The low levels of Be₂H₅¹²⁺ as a piece of the square lattice

Nuclei 1–7, of charges 1, 4, 1, 1, 1, 4, 1, are fixed in the xy plane at (0,0), (0,1), (0,2), (0,3), (1,3), (2,3) and (3,3), in units of 0.5. An electron in ℝ³, at distances r₁, …, r₇ from them, has H = −½Δ − 1/r₁ − 4/r₂ − 1/r₃ − 1/r₄ − 1/r₅ − 4/r₆ − 1/r₇ in atomic units. Which levels lie below −7.22, and in what order?

Bounds are rounded outwards (lower ones down, upper ones up). Gaps come from the printed bounds.

The point group C₂v makes the sites within {1,7}, {2,6} and {3,5} equivalent. Its 4 symmetry sectors are named here by a function that belongs to each, about the centroid, (s) being the invariant one. The second level of (s) is called 2(s). One s orbital on each of the 7 sites spans 4×(s) and 3×(x+y), and the 21 p orbitals span 7×(s), 4×(z), 7×(x+y) and 3×(z(x+y)).

The table gives the distances Rᵢⱼ and, from their unrounded values, the potential of the other charges Zⱼ and ⟨H⟩ (rounded up) in each nucleus's own 1s orbital.
site | to 1 | to 2 | to 3 | to 4 | to 5 | to 6 | to 7 | Σ Zⱼ/Rᵢⱼ | 1s energy
1 | 0 | 0.5 | 1 | 1.5 | 1.58 | 1.80 | 2.12 | 13.0 | −8.46
2 | 0.5 | 0 | 0.5 | 1 | 1.12 | 1.41 | 1.80 | 9.28 | −17.0
3 | 1 | 0.5 | 0 | 0.5 | 0.707 | 1.12 | 1.58 | 16.6 | −9.86
4 | 1.5 | 1 | 0.5 | 0 | 0.5 | 1 | 1.5 | 13.3 | −9.29

By Birman–Schwinger, the levels below −(3.8)²/2 are as many as the eigenvalues above 3.8 of Σ ZᵢPᵢₙ/n, where Zᵢ is site i's charge and Pᵢₙ projects on its shell n of Sturmians (hydrogen orbitals with exponent 3.8) in the inner product of −½Δ + 7.22. Past shell N, replacing 1/n by 0 can only lower that count, and by 1/(N+1) only raise it. The larger count is finite once 13/(N+1) < 3.8, from N = 3 on. Interval arithmetic gives these numbers of levels in each sector, and of states in all:
N | (s) | (z) | (x+y) | (z(x+y)) | states | time
2 | ≥1 | ≥0 | ≥1 | ≥0 | ≥2 | 9 ms
3 | 2–7 | 0–2 | 1–5 | 0–1 | 3–15 | 20 ms
4 | 3–5 | 1 | 1–4 | 0–1 | 5–11 | 40 ms
6 | 4 | 1 | 2–3 | 1 | 8–9 | 90 ms
8 | 4 | 1 | 3 | 1 | 9 | 0.3 s
So exactly 9 states, not counting spin, lie below −7.22.

Moving the exponent from 3.8 until a count changes encloses each level E.
level | N=4 (0.2 s) | N=8 (0.8 s) | N=11 (5.7 s) | functions | last gap/(−E)
1(s) | [−19.3, −15.3] | [−17.79, −17.20] | [−17.66, −17.41] | 1019 | 1%
2(s) | [−12.9, −9.8] | [−12.09, −11.73] | [−12.01, −11.87] | 1019 | 1%
3(s) | [−10.3, −8.0] | [−9.83, −9.67] | [−9.798, −9.746] | 1019 | 0.5%
4(s) | [−9.33, −6.73] | [−8.32, −8.00] | [−8.25, −8.12] | 1019 | 2%
1(z) | [−9.93, −8.75] | [−9.662, −9.605] | [−9.653, −9.638] | 785 | 0.2%
1(x+y) | [−19.0, −13.7] | [−17.26, −16.50] | [−17.10, −16.78] | 983 | 2%
2(x+y) | [−9.88, −6.35] | [−8.97, −8.74] | [−8.929, −8.870] | 983 | 0.7%
3(x+y) | [−9.01, −5.22] | [−7.80, −7.45] | [−7.72, −7.58] | 983 | 2%
1(z(x+y)) | [−8.67, −5.93] | [−8.03, −7.88] | [−7.999, −7.961] | 755 | 0.5%
Of 27 pairs of levels in different sectors, these columns order 12, 25 and 27. N = 11 proves 1(s) < 1(x+y) < 2(s) < 3(s) < 1(z) < 2(x+y) < 4(s) < 1(z(x+y)) < 3(x+y).

The first excitation, to 1(x+y), costs between 0.310 and 0.880.

With all lengths times 0.5, N = 11 gives 1(s) in [−27.084, −27.022], 1(x+y) in [−22.31, −22.18], 2(s) in [−15.097, −15.070], 3(s) in [−11.759, −11.734], 1(z) in [−13.6330, −13.6269], 2(x+y) in [−9.811, −9.787], 4(s) in [−10.708, −10.620], 1(z(x+y)) in [−9.226, −9.212] and 3(x+y) in [−9.205, −9.120]. So on the way 3(s) crosses 1(z) and 2(x+y) crosses 4(s).